The order of 2 forms of CHS, by two-sided energy bounds

A. HCS lies in the yz plane, with z pointing from C to S and H on the +y side. It has C–H = 1.10 Å, C–S = 1.57 Å and ∠HCS = 132°. Its state is the lowest ²A′ in Cs, from 6a′² 7a′² 8a′² 9a′² 2a″² 10a′¹.
B. HSC lies in the yz plane, with z pointing from S to C and H on the +y side. It has S–H = 1.39 Å, S–C = 1.65 Å and ∠HSC = 104°. Its state is the lowest ²A′ in Cs, from 6a′² 7a′² 8a′² 2a″² 9a′² 10a′¹.

At each geometry Ĥ is the Coulomb Hamiltonian of 11 electrons (12 more are frozen) in 9 orbitals: the highest occupied orbitals of restricted Hartree–Fock in cc-pVTZ, and the virtual combinations that complete the STO-3G space by largest overlap. Its rounded integrals define a finite-basis problem, not the continuum one. Bound the energy differences, in mEh, from k Lanczos steps on each Hartree–Fock (HF) determinant. Bounds are rounded outwards. Widths are taken from the printed bounds; other table entries, intermediate steps and diagnostics use unrounded values.

As exceptions, Ritz differences, bounds on differences and percentages based on them come from bounds that are already rounded. The percentage after “at least” is rounded down.

Count each spectrum from its own HF energy (−435.923 Eh for A), so that the first Lanczos element is a₁ = 0. Later diagonal elements are a_k, and off-diagonal ones b_k. β is the second level rounded down, proved by an untimed Cholesky factorization of the whole matrix with its lowest state lifted. Percentages are the largest uncertified weights of excitations.
form | HF energy | states | second level | β | largest part of b₁² | b₁ | a₂ | b₂
A | 0 | 3080 | 73% 9a′ → 10a′ | 81 | 9.8% 2a″² → 3a″² | 364.97 | 1734.02 | 759.96
B | 49.62932 | 3080 | 88% 9a′ → 10a′ | 58 | 11% 2a″ 9a′ → 3a″ 12a′ | 305.64 | 1503.04 | 670.96

The lowest Ritz value U is an upper bound, and Temple's U − σ²/(β − U) a lower one. Lehmann's, the best from the same moments, is the lowest level after adding the diagonal element that makes β an eigenvalue. Take k = 2. For A, U = 1734.02/2 − √(1734.02²/4 + 364.97²) ≈ −73.69, with the residual σ = 759.96×73.69/√(364.97² + 73.69²) = 150.41, so Temple gives −73.69 − 150.41²/154.69 ≈ −220.0. Lehmann's extra element is 81 + 759.96²/(1734.02 − 81 + 364.97²/81) = 256.1, which gives −199.8. For B, U = 1503.04/2 − √(1503.04²/4 + 305.64²) ≈ −59.77, with the residual σ = 670.96×59.77/√(305.64² + 59.77²) = 128.77, so Temple gives −59.77 − 128.77²/117.77 ≈ −200.6. Lehmann's extra element is 58 + 670.96²/(1503.04 − 58 + 305.64²/58) = 205.3, which gives −180.7.

To enclose the difference between B and A (uncertified, 67.12), start from that of the HF energies, add a bound on the first one's correlation energy, and subtract the opposite bound on the second's. The correlation energies shown use Lehmann's bound:
k | ms | correlation, A | correlation, B | Ritz difference (no bound) | Temple | Lehmann | width/difference
1 | 12 | [−1644.6, 0] | [−1610.7, 0] | 49.6 | [−1561.1, 1694.3] | [−1561.1, 1694.3] | 49
2 | 24 | [−199.8, −73.6] | [−180.7, −59.7] | 63.5 | [−77.4, 210.0] | [−57.5, 189.8] | 3.7
3 | 35 | [−117.2, −83.8] | [−98.7, −68.0] | 65.43 | [22.3, 113.2] | [34.7, 98.9] | 0.96
4 | 47 | [−100.3, −87.5] | [−82.2, −70.4] | 66.73 | [46.4, 89.5] | [54.9, 79.6] | 0.37
6 | 70 | [−92.7, −89.8] | [−75.5, −72.4] | 67.03 | [59.4, 73.8] | [63.9, 70.0] | 0.091
8 | 93 | [−91.21, −90.43] | [−73.85, −73.08] | 66.98 | [65.06, 69.00] | [66.20, 67.76] | 0.023
10 | 120 | [−90.88, −90.64] | [−73.36, −73.21] | 67.06 | [66.76, 67.83] | [66.90, 67.30] | 0.0060
12 | 140 | [−90.774, −90.706] | [−73.259, −73.235] | 67.10 | [67.057, 67.286] | [67.076, 67.169] | 0.0014

Against the uncertified −90.73 and −73.24, the printed upper bounds at k = 4 are off by 3.23 and 2.84, which cancel to 0.39 in their difference. In the enclosure they add, along with Lehmann's 9.57 and 8.96, to 24.6 before its own rounding. The first row to prove that B lies above A is k = 3. Correlation within this space raises the difference by at least 35%.

form | largest weights (uncertified) | correlation, k = 12 | above A | kJ/mol | CCSD(T), kJ/mol
A | 92% ROHF and 1.9% 2a″² → 3a″² | [−90.774, −90.706] | 0 | 0 | 0
B | 93% ROHF | [−73.259, −73.235] | [67.076, 67.169] | [176.10, 176.36] | 171

No other symmetry of the same spin in this space falls below these bounds. The last column, uncertified, correlates the valence electrons in all of cc-pVTZ. It puts B 3.0% below the middle of its interval.